Slowest relaxation of a stirred mixture of 4 species

N particles react by
2A ⇌ A + B, k = 3 forward, 3 back
2A ⇌ 2B, k = 1 forward, 1 back
A + B ⇌ 2B, k = 3 forward, 3 back
A + C ⇌ B + C, k = 3 forward, 3 back
A + D ⇌ 2C, k = 2 forward, 8 back
B + D ⇌ 2C, k = 1 forward, 4 back
at rates k·nn′/N, or k·n(n − 1)/N for like reactants. Bound the master equation's least nonzero decay rate Δ, over all compositions, as N → ∞.

All bounds are rounded outwards (lower ones down, upper ones up).

Write dp/dt = −Hp/N. Detailed balance holds at A:B:C:D = 2:2:1:2, so H is similar to a sum of positive terms hᵢⱼ, one for each pair of particles. It conserves n(C) + 2n(D). Two particles: H = [[8,−3,−2], [−6,6,−6], [−2,−3,8]] on AA,AB,BB; H = [[3,−3], [−3,3]] on AC,BC; H = [[2,0,−16], [0,1,−8], [−2,−1,24]] on AD,BD,CC; and H = 0 on any other pair. So a pair term has norm at most 25.676.

Upper bounds. The fractions obey a′ = −5a² − 3ac − 2ad + 5b² + 3bc + 8c², b′ = 5a² + 3ac − 5b² − 3bc − bd + 4c², c′ = 4ad + 2bd − 24c², d′ = −2ad − bd + 12c². Near an equilibrium, linear observables are eigenfunctions up to an error of order 1/√N, so each nonzero eigenvalue x of the linearized dynamics is at least Δ. Among the species present, its matrix is minus the Jacobian. For absent species it is instead minus the rate matrix of one such particle in that background, which counts as lost when a reaction leaves two of them. A search for equilibria with low x gave these examples. By composition A:B:C:D,
0:0:0:1 has [[2,0,0,0], [0,1,0,0], [0,0,0,0], [0,0,0,0]], x²(x − 1)(x − 2) = 0, so Δ ≤ 1.
1:1:0:0 has [[10,−10,0,0], [−10,10,0,0], [0,0,0,0], [0,0,0,3]]/2, x²(2x − 3)(x − 10) = 0, so Δ ≤ 3/2.
1:1:3:36 has [[91,−19,−48,2], [−19,55,−24,1], [−144,−72,144,−6], [72,36,−72,3]]/41, x²(1681x² − 12013x + 17286) = 0, so Δ ≤ 1.997.
2:2:1:2 has [[27,−23,−16,4], [−23,25,−8,2], [−8,−4,48,−12], [4,2,−24,6]]/7, x²(49x² − 742x + 2774) = 0, so Δ ≤ (53 − √35)/7 ≤ 6.727.
1:1:1:4 has [[21,−13,−16,2], [−13,17,−8,1], [−16,−8,48,−6], [8,4,−24,3]]/7, x²(49x² − 623x + 1786) = 0, so Δ ≤ (89 − √777)/14 ≤ 4.367.

Lower bounds. H² sums products of pair terms that coincide (≥ 0), share one particle (T) or are disjoint (R ≥ 0). If T + tR ≥ κH for n particles and some fixed t, averaging over the n-subsets of N particles gives T + tR(n − 3)/(N − 3) ≥ κH(N − 2)/(n − 2). For large N the left side is at most H², so Δ ≥ κ/(n − 2). For n = 3, κ is the least generalized eigenvalue away from the zero mode. On the classes of connected states on which H acts:
AAA,AAB,ABB,BBB: H = [[24,−6,−2,0], [−18,20,−12,−6], [−6,−12,20,−18], [0,−2,−6,24]], T = [[438,−168,−2,72], [−504,434,−264,−6], [−6,−264,434,−504], [72,−2,−168,438]], (κ − 10)(4κ − 85)(κ − 24) = 0, κ = 10
AAC,ABC,BBC: H = [[14,−6,−2], [−12,12,−12], [−2,−6,14]], T = [[150,−90,30], [−180,180,−180], [30,−90,150]], (2κ − 15)(κ − 15) = 0, κ = 15/2
AAD,ABD,ACC,BBD,BCC: H = [[12,−3,−16,−2,0], [−6,9,−8,−6,−16], [−4,−1,30,0,−6], [−2,−3,0,10,−8], [0,−2,−6,−2,30]], T = [[72,−21,−232,−12,160], [−42,40,80,−30,−112], [−58,10,356,26,−308], [−12,−15,104,34,−72], [40,−14,−308,−18,332]], 1180κ⁴ − 31853κ³ + 211969κ² − 466375κ + 233950 = 0, κ = 0.7033
ACD,BCD,CCC: H = [[5,−3,−48], [−3,4,−24], [−2,−1,72]], T = [[76,23,−2376], [23,22,−1080], [−99,−45,3456]], 11κ² − 552κ + 1143 = 0, κ = 2.164
ADD,BDD,CCD: H = [[4,0,−16], [0,2,−8], [−4,−2,24]], T = [[8,0,−32], [0,2,−8], [−8,−2,40]], (κ − 1)(κ − 2) = 0, κ = 1
So Δ ≥ 0.703.
For n = 4, t = 1, κ is the least generalized eigenvalue away from the zero mode. On the worst classes of connected states on which H acts:
AAAD,AABD,AACC,ABBD,ABCC,BBBD,BBCC: H = [[30,−6,−16,−2,0,0,0], [−18,25,−8,−12,−16,−6,0], [−6,−1,44,0,−9,0,−2], [−6,−12,0,24,−8,−18,−16], [0,−4,−18,−2,42,0,−18], [0,−2,0,−6,0,27,−8], [0,0,−2,−2,−9,−3,44]], T + R = [[750,−234,−720,−22,256,72,64], [−702,650,224,−372,−488,−54,544], [−270,28,1432,46,−668,12,0], [−66,−372,368,604,8,−630,−384], [192,−122,−1336,2,1408,114,−1336], [72,−18,32,−210,152,588,−272], [24,68,0,−48,−668,−102,1384]], κ = 2.670
AACD,ABCD,ACCC,BBCD,BCCC: H = [[18,−6,−48,−2,0], [−12,15,−24,−12,−48], [−4,−1,81,0,−9], [−2,−6,0,16,−24], [0,−2,−9,−2,81]], T + R = [[398,−100,−3360,18,768], [−200,336,−696,−176,−2856], [−280,−29,4956,38,−1356], [18,−88,456,240,−1440], [64,−119,−1356,−120,4884]], κ = 9.378
AADD,ABDD,ACCD,BBDD,BCCD,CCCC: H = [[16,−3,−16,−2,0,0], [−6,12,−8,−6,−16,0], [−8,−2,32,0,−6,−96], [−2,−3,0,12,−8,0], [0,−4,−6,−4,31,−48], [0,0,−2,0,−1,144]], T + R = [[176,−42,−328,−24,160,1536], [−84,98,40,−60,−176,1536], [−164,10,708,52,−230,−14112], [−24,−30,104,76,−96,384], [80,−44,−230,−48,480,−6624], [16,8,−294,4,−138,17280]], κ = 2.744
ACDD,BCDD,CCCD: H = [[7,−3,−48], [−3,5,−24], [−4,−2,72]], T + R = [[160,46,−2472], [46,46,−1104], [−206,−92,3576]], 13κ² − 699κ + 2622 = 0, κ = 4.057
ADDD,BDDD,CCDD: H = [[6,0,−16], [0,3,−8], [−6,−3,24]], T + R = [[24,0,−64], [0,6,−16], [−24,−6,80]], (κ − 2)(κ − 4) = 0, κ = 2
So Δ ≥ 1.

Lower bounds on Δ as n grows. Knabe's version uses only the n-particle gap ε and the pair term's norm, and the other columns are κ/(n − 2):
n | largest matrix | gap ε of H ≥ | Knabe (ε − 25.676)/(n − 2) | t = 0 | t = 1 | t = 100 | seconds
3 | 5 | 2.63 | none | 0.703 | 0.703 | 0.703 | 0.04
4 | 7 | 3.92 | none | 1 | 1 | 1 | 0.06
5 | 9 | 5.193 | none | 1 | 1 | 1 | 0.06
7 | 15 | 7.695 | none | 1 | 1 | 1 | 0.1
10 | 26 | 11.34 | none | 1 | 1 | 1 | 0.2
15 | 51 | 17.22 | none | 1 | 1 | 1 | 0.7
25 | 126 | 28.4 | 0.118 | 1 | 1 | 1 | 9.9

So Δ = 1 exactly. A worst state (uncertified) at n = 25, t = 100 has mean composition <1:3:1:96%, against 0:0:0:100% for the best equilibrium above.